Exact dimer ground states of a spin-(½, ½, 3/2, 3/2) chain with two dimers per cell

Each cell n ∈ ℤ has spins aₙ, bₙ, cₙ and dₙ of lengths ½, ½, 3/2 and 3/2 (ħ = 1), in that order. With Tₙ = aₙ + bₙ and Uₙ = cₙ + dₙ,

H = D + λV, D = Σₙ [0.5 Tₙ² + 0.5 Uₙ²], V = Σₙ [dₙ·Tₙ₊₁ + 2 bₙ·Uₙ].

Singlets on these dimers have energy 0. Bracket the range −λ₋ ≤ λ ≤ λ₊ in which no state is lower.

Bounds are rounded outwards (lower ones down, upper ones up), but values after ≈ are rounded to the nearest. Percentages come from the printed bounds.

If C is a spin, or a sum of spins, outside a dimer of total spin T, and has length at most ℓ, then −r T²/2 ≤ C·T ≤ ℓ T²/2, with r = 1 for ℓ = ½ and ℓ + 1 otherwise, the triplet being the worst case. H ≥ 0 as long as each dimer's term in D pays for its terms in λV.

For λ > 0, the terms of V, grouped by dimer, obey dₙ₋₁·Tₙ ≥ −(5/2) Tₙ²/2 and 2 bₙ·Uₙ ≥ −2 Uₙ²/2, so λ₊ ≥ 2/5. H is also the sum of the translates of

0.025 T₁² + 0.475 T₂² + 0.5 U₁² + λ[d₁·T₂ + 2 b₁·U₁],

which on a₁…b₂ first turns negative at |λ| = 0.5204 for total spin 0, 0.5165 for 1, 0.6581 for 2 and 1.2510 for 3 (and no sooner for any other), so λ₊ ≥ 0.516.

Any state with ⟨λV⟩ < 0 wins once |λ| > ⟨D⟩/|⟨V⟩|. Trial states that gained little or nothing are left out. As a product state that repeats every two cells, couple c₁ + a₂ (spin 2) with d₁ to total spin ½, pointing down, so that ⟨c₁·d₁⟩ = −27/8, ⟨d₁·a₂⟩ = −9/8, ⟨cᶻ₁⟩ = −3/4, ⟨aᶻ₂⟩ = −1/4 and ⟨dᶻ₁⟩ = 1/2; likewise c₂ + a₃ with d₂, pointing up; point b₁ up and b₂ down. Per cell this has ⟨D⟩ = 5/4 and ⟨V⟩ = −13/8, so λ₊ ≤ 10/13 ≈ 0.7692. The best state of a finite run, with singlets elsewhere, gives λ₊ ≤ 0.7548 on c₁…b₂ (total spin 1), 0.6332 on a₁…b₂ (1) and 0.5958 on c₁…b₃ (1). Matrix-product states of bond dimension χ give λ₊ ≤ 1.5158/2.7785 ≤ 0.5456 (χ = 4) and 1.4686/2.7779 ≤ 0.5287 (χ = 8). The shares printed above for a₁…b₂ are rounded, so its optimized bound below is higher. Sharing each term among its copies in a cluster, equally or optimally, gives these lower bounds on λ₊:

best cluster tried of each length | equal shares | optimized | short of 0.5287 by | time
b₁…b₂ | 0.4999 | 0.4999 | 5.4% | 0.02 s
a₁…b₂ | 0.4219 | 0.517 | 2.2% | 0.03 s
d₁…b₃ | 0.3999 | 0.5220 | 1.3% | 0.07 s
c₁…b₃ | 0.367 | 0.5221 | 1.2% | 0.8 s
b₁…b₃ | 0.4999 | 0.5247 | 0.76% | 4 s

So 0.5247 ≤ λ₊ ≤ 0.5287. The lower bound comes from the row b₁…b₃, and the upper from the state with χ = 8, by separate certificates that are not printed.

For λ < 0, the terms of −V, grouped by dimer, obey −dₙ₋₁·Tₙ ≥ −(3/2) Tₙ²/2 and −2 bₙ·Uₙ ≥ −Uₙ²/2, so λ₋ ≥ 2/3. H is also the sum of the translates of

0.5 T₂² + 0.5 U₁² + λ[d₁·T₂ + 2 b₁·U₁],

which on b₁…b₂ first turns negative at |λ| = 1.0439 for total spin ½, 0.7796 for 3/2, 0.9294 for 5/2 and 1.2116 for 7/2 (and no sooner for any other), so λ₋ ≥ 0.779.

As a product state that repeats every cell, couple d₁ + a₂ (spin 2) with c₁ to total spin ½, pointing up, so that ⟨c₁·d₁⟩ = −27/8, ⟨c₁·a₂⟩ = −9/8, ⟨dᶻ₁⟩ = 3/4, ⟨aᶻ₂⟩ = 1/4 and ⟨cᶻ₁⟩ = −1/2; point b₁ up. Per cell this has ⟨D⟩ = 5/4 and ⟨V⟩ = 11/8, so λ₋ ≤ 10/11 ≈ 0.9091. Finite runs give λ₋ ≤ 0.8539 on a₁…b₂ (total spin 1) and 0.8229 on c₁…b₃ (1). Matrix-product states give λ₋ ≤ 1.4649/1.7992 ≤ 0.8142 (χ = 4), 1.4408/1.8130 ≤ 0.7948 (χ = 8) and 1.4350/1.8074 ≤ 0.794 (χ = 16). Clusters give these lower bounds on λ₋:

best cluster tried of each length | equal shares | optimized | short of 0.794 by | time
b₁…b₂ | 0.779 | 0.779 | 1.9% | 0.02 s
b₁…c₂ | 0.779 | 0.779 | 1.9% | 0.04 s
b₁…d₂ | 0.737 | 0.781 | 1.6% | 0.2 s
b₁…a₃ | 0.737 | 0.781 | 1.6% | 0.6 s
b₁…b₃ | 0.779 | 0.7870 | 0.88% | 5 s

So 0.787 ≤ λ₋ ≤ 0.794. The lower bound comes from the row b₁…b₃, and the upper from the state with χ = 16, by separate certificates that are not printed.